LiHe⁴⁺ at a bond length of 0.5: bounding the mean inverse distance from the nucleus of charge 3 from both sides by a moment bootstrap

An electron moves around two fixed nuclei on the z axis: A, of charge 3, at z = −0.25, and B, of charge 2, at z = 0.25. Its distances are a from A and b from B. E is the ground-state energy. In atomic units, without the constant Coulomb energy between A and B,
  H = −∇²/2 + V, with V = −3/a − 2/b.
Take it as known from a trial state that E ≤ −8.57271. The trial state's other means are not bounds, however. The task is to bound the mean inverse distance from the nucleus of charge 3 in the exact state, without a basis set.

The configurations are |a − b| ≤ 0.5 ≤ a + b. Let c = (a² + b² − 0.25)/(2ab), the cosine of the angle between the directions to A and B. The lowest state is unique and has no nodes, so it is a function of a and b. With Δ = ∇²,
  |∇a|² = 1, |∇b|² = 1, ∇a·∇b = c, Δa = 2/a, Δb = 2/b.
The quantity to bound is the mean of O = 1/a. In the trial state, which comes from a large variational calculation, this mean is about 3.14 (computed).

Let ψ be the lowest state, ⟨X⟩ the mean of X with weight |ψ|², and g = ∇ ln ψ. For any function f, ⟨f(H − E)⟩ = 0, which after integrating by parts reads
  ⟨f|g|²/2 + f(V − E) − Δf/4⟩ = 0.
For any vector field Y, integrating by parts gives
  ⟨Y·g + div Y/2⟩ = 0,
where div(h∇v) = ∇h·∇v + hΔv. Here Y and ∇f must stay bounded near the charges, have no jumps, and grow at most like a power, so that no boundary term is left. The bootstrap keeps a few of these identities, forgets that they come from a wave function, and allows any probability distribution of the configuration and of g that satisfies them. The bound is the most extreme mean of any allowed distribution. An identity that this distribution already satisfies can't improve it alone. One that it violates may not either, if other distributions tie with it. To prove a bound, add the identities with multipliers, so that f and Y become sums. Completing the square in g gives
  ⟨f(V − E) − Δf/4 + div Y/2 − |Y|²/(2f)⟩ ≤ 0, provided that f ≥ 0.
As f ≥ 0, this stays true with E raised to −8.57271. Call the function in these brackets U. Then if O + U ≥ C everywhere, ⟨O⟩ ≥ C, and if O − U ≤ C everywhere, ⟨O⟩ ≤ C. “Proved” means that this was verified rigorously for all configurations by Bernstein subdivision. Proved bounds are rounded outwards. Limits are for ε → 0⁺, and a vanishing probability can still add to a mean that is large there. The distributions are rounded, so they meet even the kept identities only to within about 3% of their terms.

Each round scans a list of 26 simple identities (28 for the upper bound) for single additions, taking each f with its matching Y. It also looks for groups, by adding all the identities up to some degree and, if they gain, dropping the least useful in turn. It sets aside additions that gain too little, are numerically doubtful, or would bring more than 6 new identities or 14 in all. Of the rest it keeps the one with the largest estimate of ln(old gap/new gap)/(n + 1), even if another has a better bound. Here n is the number of identities added, and the gap is to the trial state's mean of O. Any other additions shown are picked afterwards, and only if their bounds are worse and don't nearly tie. The tests on the distributions also come afterwards, and play no part in the choice.

First the lower bound. Start with (1), (2) and (3):
  (1) f = 1: ⟨|g|²⟩/2 − 3⟨1/a⟩ − 2⟨1/b⟩ − E = 0.
  (2) Y = ∇a: ⟨∇a·g⟩ + ⟨1/a⟩ = 0.
  (3) Y = ∇b: ⟨∇b·g⟩ + ⟨1/b⟩ = 0.
With f = 0.35 and Y = 0.05∇a + 0.7∇b, ⟨O⟩ ≥ 2.19 is proved.
The allowed distribution with the smallest ⟨O⟩ is about this one (computed), which no wave function has:
  probability 1 at a = 0.5, b = 1 (on the axis, on the side of A), with g = −0.14∇a − 2∇b
  probability 1.2ε at a = 0.5 + ε, b = ε (at B), with g = −0.14∇a − 2∇b
  probability 0.2ε at a = ε, b = 0.5 + ε (at A), with g = −0.14∇a − 2∇b

Round 1. Some of the candidate identities, tested on this distribution with E = −8.57271:
  (4) Y = b∇b: ⟨b∇b·g⟩ + 3/2 = 0.
    Here the left side is −2.14 + 1.50 ≈ −0.64.
  (5) f = a: ⟨a|g|²⟩/2 − ⟨1/a⟩/2 − 3 − 2⟨a/b⟩ − E⟨a⟩ = 0.
    Here the left side is 1.14 − 1.10 − 3.00 − 2.20 + 4.29 ≈ −0.87.
  (6) Y = a∇b: ⟨a∇b·g⟩ + ⟨a/b⟩ + ⟨c⟩/2 = 0.
    Here the left side is −1.07 + 1.10 + 0.50 ≈ 0.53.
  (7) Y = a∇a: ⟨a∇a·g⟩ + 3/2 = 0.
    Here the left side is −1.07 + 1.50 ≈ 0.43.
  (8) f = b²: ⟨b²|g|²⟩/2 − 3/2 − 3⟨b²/a⟩ − 2⟨b⟩ − E⟨b²⟩ = 0.
    Here the left side is 2.29 − 1.50 − 6.15 − 2.00 + 8.57 ≈ 1.21.
  (9) Y = b²∇a: ⟨b²∇a·g⟩ + ⟨b²/a⟩ + ⟨bc⟩ = 0.
    Here the left side is −2.14 + 2.05 + 1.00 ≈ 0.91.
  (10) Y = b²∇b: ⟨b²∇b·g⟩ + 2⟨b⟩ = 0.
    Here the left side is −2.14 + 2.00 ≈ −0.14.
  (11) f = a²: ⟨a²|g|²⟩/2 − 3/2 − 2⟨a²/b⟩ − 3⟨a⟩ − E⟨a²⟩ = 0.
    Here the left side is 0.57 − 1.50 − 1.10 − 1.50 + 2.14 ≈ −1.39.
  (12) Y = a²∇a: ⟨a²∇a·g⟩ + 2⟨a⟩ = 0.
    Here the left side is −0.54 + 1.00 ≈ 0.46.
  (13) Y = a²∇b: ⟨a²∇b·g⟩ + ⟨a²/b⟩ + ⟨ac⟩ = 0.
    Here the left side is −0.535 + 0.550 + 0.500 ≈ 0.515.
  (14) f = b: ⟨b|g|²⟩/2 − ⟨1/b⟩/2 − 2 − 3⟨b/a⟩ − E⟨b⟩ = 0.
    Here the left side is 2.29 − 1.10 − 2.00 − 6.30 + 8.57 ≈ 1.46.
  (15) Y = b∇a: ⟨b∇a·g⟩ + ⟨b/a⟩ + ⟨c⟩/2 = 0.
    Here the left side is −2.14 + 2.10 + 0.50 ≈ 0.46.
Adding identities to those kept so far would give (computed):
  (4), (5) and (6): ⟨O⟩ ≥ 2.71
  (5), (6) and (7): ⟨O⟩ ≥ 2.51
  (8), (9) and (10): ⟨O⟩ ≥ 2.23
  (11), (12) and (13): ⟨O⟩ ≥ 2.34
  (4), (14) and (15): ⟨O⟩ ≥ 2.31
Keep (4), (5) and (6). Leaving one of them out would give, for example (computed):
  (4) and (5) alone: no gain (meaning under about 1% of what is left to gain)
  (5) and (6) alone: ⟨O⟩ ≥ 2.41
With f = 0.659 + 0.64a and Y = 1.71∇a + (0.46 + 3a − 0.4b)∇b, ⟨O⟩ ≥ 2.69 is proved.
The allowed distribution with the smallest ⟨O⟩ is about this one (computed), which no wave function has:
  probability 0.782 at a = 0.334, b = 0.577 (on the side of A), with g = −1.96∇a − 1.41∇b
  probability 0.17 at a = 1.2, b = 0.7 (on the axis, on the side of B), with g = −1.2∇a − 2.65∇b
  probability 0.048 at a = 0.225, b = 0.275 (between A and B, on the side of A), with g = −2.13∇a − 1.28∇b
  probability 0.67ε at a = 0.5 + ε, b = ε (at B), with g = −1.75∇a − 2∇b

Round 2. Some of the candidate identities, tested on this distribution with E = −8.57271:
  (16) f = a³: ⟨a³|g|²⟩/2 − 3⟨a⟩ − 2⟨a³/b⟩ − 3⟨a²⟩ − E⟨a³⟩ = 0.
    Here the left side is 2.30 − 1.43 − 1.11 − 1.00 + 2.77 ≈ 1.53.
  (17) Y = a³∇a: ⟨a³∇a·g⟩ + 5⟨a²⟩/2 = 0.
    Here the left side is −1.21 + 0.84 ≈ −0.37.
  (15) as above.
    Here the left side is −1.67 + 1.51 + 0.26 ≈ 0.10.
  (7) as above.
    Here the left side is −1.49 + 1.50 ≈ 0.01.
  (18) Y = a³∇b: ⟨a³∇b·g⟩ + ⟨a³/b⟩ + 3⟨a²c⟩/2 = 0.
    Here the left side is −1.20 + 0.56 + 0.43 ≈ −0.21.
  (14) as above.
    Here the left side is 2.83 − 1.22 − 2.00 − 4.53 + 5.00 ≈ 0.08.
Adding identities to those kept so far would give (computed):
  (15): ⟨O⟩ ≥ 2.75
  (7): ⟨O⟩ ≥ 2.72
  (16), (17) and (18): ⟨O⟩ ≥ 2.84
  (14) and (15): ⟨O⟩ ≥ 2.79
Keep (16), (17) and (18). Leaving one of them out would give, for example (computed):
  (16) and (17) alone: ⟨O⟩ ≥ 2.74
  (16) and (18) alone: ⟨O⟩ ≥ 2.82
With f = 1.004 + 0.35a + 0.56a³ and Y = (2.3 + 0.7a³)∇a + (0.8 + 3a − 0.61b + 1.6a³)∇b, ⟨O⟩ ≥ 2.82 is proved.
The allowed distribution with the smallest ⟨O⟩ is about this one (computed), which no wave function has:
  probability 0.516 at a = 0.634, b = 0.675 (on the side of A), with g = −1.81∇a − 1.97∇b
  probability 0.43 at a = 0.22, b = 0.48 (on the side of A), with g = −2.12∇a − 1.09∇b
  probability 0.054 at a = 0.89, b = 0.39 (on the axis, on the side of B), with g = −1.63∇a − 2.55∇b
  probability 0.69ε at a = 0.5 + ε, b = ε (at B), with g = −1.91∇a − 2∇b
  probability 0.021ε³ at a = 1/ε, b = 1/ε + 0.5 (far away, on the axis, on the side of A), with g = −1.25∇a − 2.86∇b

Round 3. Some of the candidate identities, tested on this distribution with E = −8.57271:
  (19) f = a²b: ⟨a²b|g|²⟩/2 − ⟨a²/b⟩/2 − 3⟨b⟩/2 − 2⟨a²⟩ − 3⟨ab⟩ − ⟨ac⟩ − E⟨a²b⟩ = 0.
    Here the left side is 1.21 − 0.32 − 0.86 − 0.54 − 0.85 − 0.29 + 1.61 ≈ −0.04.
  (20) Y = a²b∇a: ⟨a²b∇a·g⟩ + 2⟨ab⟩ + ⟨a²c⟩/2 = 0.
    Here the left side is −0.628 + 0.570 + 0.096 ≈ 0.038.
  (8) as above.
    Here the left side is 1.82 − 1.50 − 2.49 − 1.15 + 2.94 ≈ −0.38.
  (9) as above.
    Here the left side is −1.01 + 0.83 + 0.30 ≈ 0.12.
  (10) as above.
    Here the left side is −0.94 + 1.15 ≈ 0.21.
  (14) as above.
    Here the left side is 2.96 − 1.24 − 2.00 − 4.53 + 4.94 ≈ 0.13.
  (15) as above.
    Here the left side is −1.67 + 1.51 + 0.24 ≈ 0.08.
  (21) Y = a²b∇b: ⟨a²b∇b·g⟩ + 3⟨a²⟩/2 + ⟨abc⟩ = 0.
    Here the left side is −0.626 + 0.406 + 0.182 ≈ −0.038.
  (11) as above.
    Here the left side is 1.71 − 1.50 − 1.27 − 1.41 + 2.32 ≈ −0.15.
  (12) as above.
    Here the left side is −0.891 + 0.940 ≈ 0.049.
  (13) as above.
    Here the left side is −0.883 + 0.633 + 0.293 ≈ 0.043.
  (7) as above.
    Here the left side is −1.47 + 1.50 ≈ 0.03.
Adding identities to those kept so far would give (computed):
  (8), (9) and (10): ⟨O⟩ ≥ 2.894
  (14) and (15): ⟨O⟩ ≥ 2.935
  (19), (20) and (21): ⟨O⟩ ≥ 2.998
  (11), (12) and (13): ⟨O⟩ ≥ 2.865
  (7): ⟨O⟩ ≥ 2.902
Keep (19), (20) and (21). Leaving one of them out would give, for example (computed):
  (19) and (20) alone: ⟨O⟩ ≥ 2.873
With f = 1.448 + 0.85a + 1.81a³ − 1.3a²b and Y = (3.93 + 3.4a³ + 0.9a²b)∇a + (1.09 + 5a − 0.656b + 3.8a³ − 6a²b)∇b, ⟨O⟩ ≥ 2.991 is proved.
The allowed distribution with the smallest ⟨O⟩ is about this one (computed), which no wave function has:
  probability 0.42 at a = 0.21, b = 0.55 (on the side of A), with g = −2.47∇a − 1.04∇b
  probability 0.33 at a = 0.582, b = 0.572 (on the side of B), with g = −2.33∇a − 1.57∇b
  probability 0.092 at a = 0.385, b = 0.115 (between A and B, on the side of B), with g = −2.23∇a − 1.65∇b
  probability 0.083 at a = 0.92, b = 1.13 (on the side of A), with g = −3.1∇a − 0.91∇b
  probability 0.075 at a = 0.83, b = 0.33 (on the axis, on the side of B), with g = −2.1∇a − 2.02∇b

Round 4. Some of the candidate identities, tested on this distribution with E = −8.57271:
  (9) as above.
    Here the left side is −1.18 + 0.92 + 0.31 ≈ 0.05.
  (12) as above.
    Here the left side is −0.920 + 0.909 ≈ −0.011.
  (11) as above.
    Here the left side is 1.77 − 1.50 − 1.13 − 1.36 + 2.28 ≈ 0.06.
  (13) as above.
    Here the left side is −0.842 + 0.566 + 0.252 ≈ −0.024.
  (7) as above.
    Here the left side is −1.47 + 1.50 ≈ 0.03.
Adding identities to those kept so far would give (computed):
  (9): ⟨O⟩ ≥ 3.004
  (12): no gain
  (11), (12) and (13): ⟨O⟩ ≥ 3.009
  (13): ⟨O⟩ ≥ 3.001
  (7): ⟨O⟩ ≥ 3.056
Keep (7). With f = 0.851 + 1.35a + 1.455a³ − 1.35a²b and Y = (2.32 + 2.1a + 2.4a³ − 0.1a²b)∇a + (0.745 + 4a − 0.4b + 4.1a³ − 6a²b)∇b, ⟨O⟩ ≥ 3.051 is proved.

Now the upper bound. Start with (1), (2) and (3).
With f = 0.35 and Y = 2.05∇a + 0.7∇b, ⟨O⟩ ≤ 7.9 is proved.
The allowed distribution with the largest ⟨O⟩ is about this one (computed), which no wave function has:
  probability 1 at a = 0.5, b = 1 (on the axis, on the side of A), with g = −5.86∇a − 2∇b
  probability 6.8ε at a = 0.5 + ε, b = ε (at B), with g = −5.86∇a − 2∇b
  probability 5.8ε at a = ε, b = 0.5 + ε (at A), with g = −5.86∇a − 2∇b

Round 1. Some of the candidate identities, tested on this distribution with E = −8.57271:
  (14) as above.
    Here the left side is 30.9 − 3.9 − 2.0 − 14.7 + 8.6 ≈ 18.9.
  (15) as above.
    Here the left side is −7.86 + 4.90 + 0.50 ≈ −2.46.
  (5) as above.
    Here the left side is 15.4 − 3.9 − 3.0 − 7.8 + 4.3 ≈ 5.0.
  (7) as above.
    Here the left side is −3.93 + 1.50 ≈ −2.43.
  (4) as above.
    Here the left side is −7.86 + 1.50 ≈ −6.36.
  (22) f = ab²: ⟨ab²|g|²⟩/2 − 3⟨a⟩/2 − ⟨b²/a⟩/2 − 2⟨ab⟩ − 3⟨b²⟩ − ⟨bc⟩ − E⟨ab²⟩ = 0.
    Here the left side is 15.4 − 0.8 − 1.7 − 1.0 − 3.0 − 1.0 + 4.3 ≈ 12.2.
  (23) Y = ab²∇a: ⟨ab²∇a·g⟩ + 3⟨b²⟩/2 + ⟨abc⟩ = 0.
    Here the left side is −3.93 + 1.50 + 0.50 ≈ −1.93.
  (24) Y = ab²∇b: ⟨ab²∇b·g⟩ + 2⟨ab⟩ + ⟨b²c⟩/2 = 0.
    Here the left side is −3.93 + 1.00 + 0.50 ≈ −2.43.
  (25) f = ab: ⟨ab|g|²⟩/2 − ⟨a/b⟩/2 − ⟨b/a⟩/2 − 2⟨a⟩ − 3⟨b⟩ − ⟨c⟩/2 − E⟨ab⟩ = 0.
    Here the left side is 15.4 − 2.0 − 2.5 − 1.0 − 3.0 − 0.5 + 4.3 ≈ 10.7.
  (26) Y = ab∇a: ⟨ab∇a·g⟩ + 3⟨b⟩/2 + ⟨ac⟩/2 = 0.
    Here the left side is −3.93 + 1.50 + 0.25 ≈ −2.18.
  (27) Y = ab∇b: ⟨ab∇b·g⟩ + 3⟨a⟩/2 + ⟨bc⟩/2 = 0.
    Here the left side is −3.93 + 0.75 + 0.50 ≈ −2.68.
  (6) as above.
    Here the left side is −3.93 + 3.90 + 0.50 ≈ 0.47.
Adding identities to those kept so far would give (computed):
  (5), (7), (14) and (15): ⟨O⟩ ≤ 3.7
  (4), (14) and (15): ⟨O⟩ ≤ 5.0
  (22), (23) and (24): no gain
  (25), (26) and (27): no gain
  (5), (6) and (7): ⟨O⟩ ≤ 4.9
Keep (5), (7), (14) and (15). Leaving one of them out would give, for example (computed):
  (7), (14) and (15) alone: ⟨O⟩ ≤ 4.1
  (5), (14) and (15) alone: ⟨O⟩ ≤ 4.2
With f = 0.57 − 0.8a + 0.8b and Y = (1.95 − 3.3a + 3.3b)∇a + 0.9∇b, ⟨O⟩ ≤ 3.75 is proved.

Round 2. Adding identities to those kept so far would give (computed):
  (4): ⟨O⟩ ≤ 3.60
  (8), (9) and (10): ⟨O⟩ ≤ 3.48
  (25), (26) and (27): ⟨O⟩ ≤ 3.64
Keep (8), (9) and (10). Leaving one of them out would give, for example (computed):
  (8) and (10) alone: ⟨O⟩ ≤ 3.58
  (8) and (9) alone: ⟨O⟩ ≤ 3.49
With f = 1.292 − 1.3a + 0.93b + 0.08b² and Y = (3.36 − 5a + 4.3b + 0.8b²)∇a + (1.9 − 0.9b²)∇b, ⟨O⟩ ≤ 3.5 is proved.
The allowed distribution with the largest ⟨O⟩ is about this one (computed), which no wave function has:
  probability 0.72 at a = 0.283, b = 0.561 (on the side of A), with g = −3.13∇a − 1.1∇b
  probability 0.16 at a = 0.45, b = 0.13 (on the side of B), with g = −2.03∇a − 2.27∇b
  probability 0.078 at a = 1.5, b = 1 (on the axis, on the side of B), with g = −2.73∇a − 2.84∇b
  probability 0.042 at a = 0.08, b = 0.58 (on the axis, on the side of A), with g = −3.26∇a − 0.91∇b

Round 3. Some of the candidate identities, tested on this distribution with E = −8.57271:
  (4) as above.
    Here the left side is −1.59 + 1.50 ≈ −0.09.
  (12) as above.
    Here the left side is −1.23 + 0.79 ≈ −0.44.
Adding identities to those kept so far would give (computed):
  (4): ⟨O⟩ ≤ 3.30
  (12): ⟨O⟩ ≤ 3.42
Keep (4). With f = 2.176 − 1.285a − 0.3b + 0.44b² and Y = (4.57 − 5a + 5.2b − 1.6b²)∇a + (3.11 − 4b + 2.1b²)∇b, ⟨O⟩ ≤ 3.302 is proved.
The allowed distribution with the largest ⟨O⟩ is about this one (computed), which no wave function has:
  probability 0.53 at a = 0.27, b = 0.53 (on the side of A), with g = −3.08∇a − 0.88∇b
  probability 0.23 at a = 0.47, b = 0.2 (on the side of B), with g = −2.09∇a − 1.57∇b
  probability 0.13 at a = 1.12, b = 0.87 (on the side of B), with g = −2.82∇a − 1.51∇b
  probability 0.1 at a = 0.43, b = 0.93 (on the axis, on the side of A), with g = −3.4∇a − 0.7∇b
  probability 0.01 at a = 0.02, b = 0.52 (on the axis, on the side of A), with g = −3.19∇a − 0.76∇b

Round 4. Some of the candidate identities, tested on this distribution with E = −8.57271:
  (6) as above.
    Here the left side is −1.24 + 1.02 + 0.22 ≈ 0.00.
  (26) as above.
    Here the left side is −0.999 + 0.807 + 0.116 ≈ −0.076.
  (27) as above.
    Here the left side is −0.867 + 0.660 + 0.152 ≈ −0.055.
Adding identities to those kept so far would give (computed):
  (6): no gain
  (26): ⟨O⟩ ≤ 3.259
  (27): ⟨O⟩ ≤ 3.294
Keep (26). With f = 1.843 − 1.48a − 0.125b + 0.6b² and Y = (4.254 − 5a + 3.1b − 1.1ab + b²)∇a + (2.2 − 2b + 1.2b²)∇b, ⟨O⟩ ≤ 3.264 is proved.

Together, 3.051 ≤ ⟨O⟩ ≤ 3.264.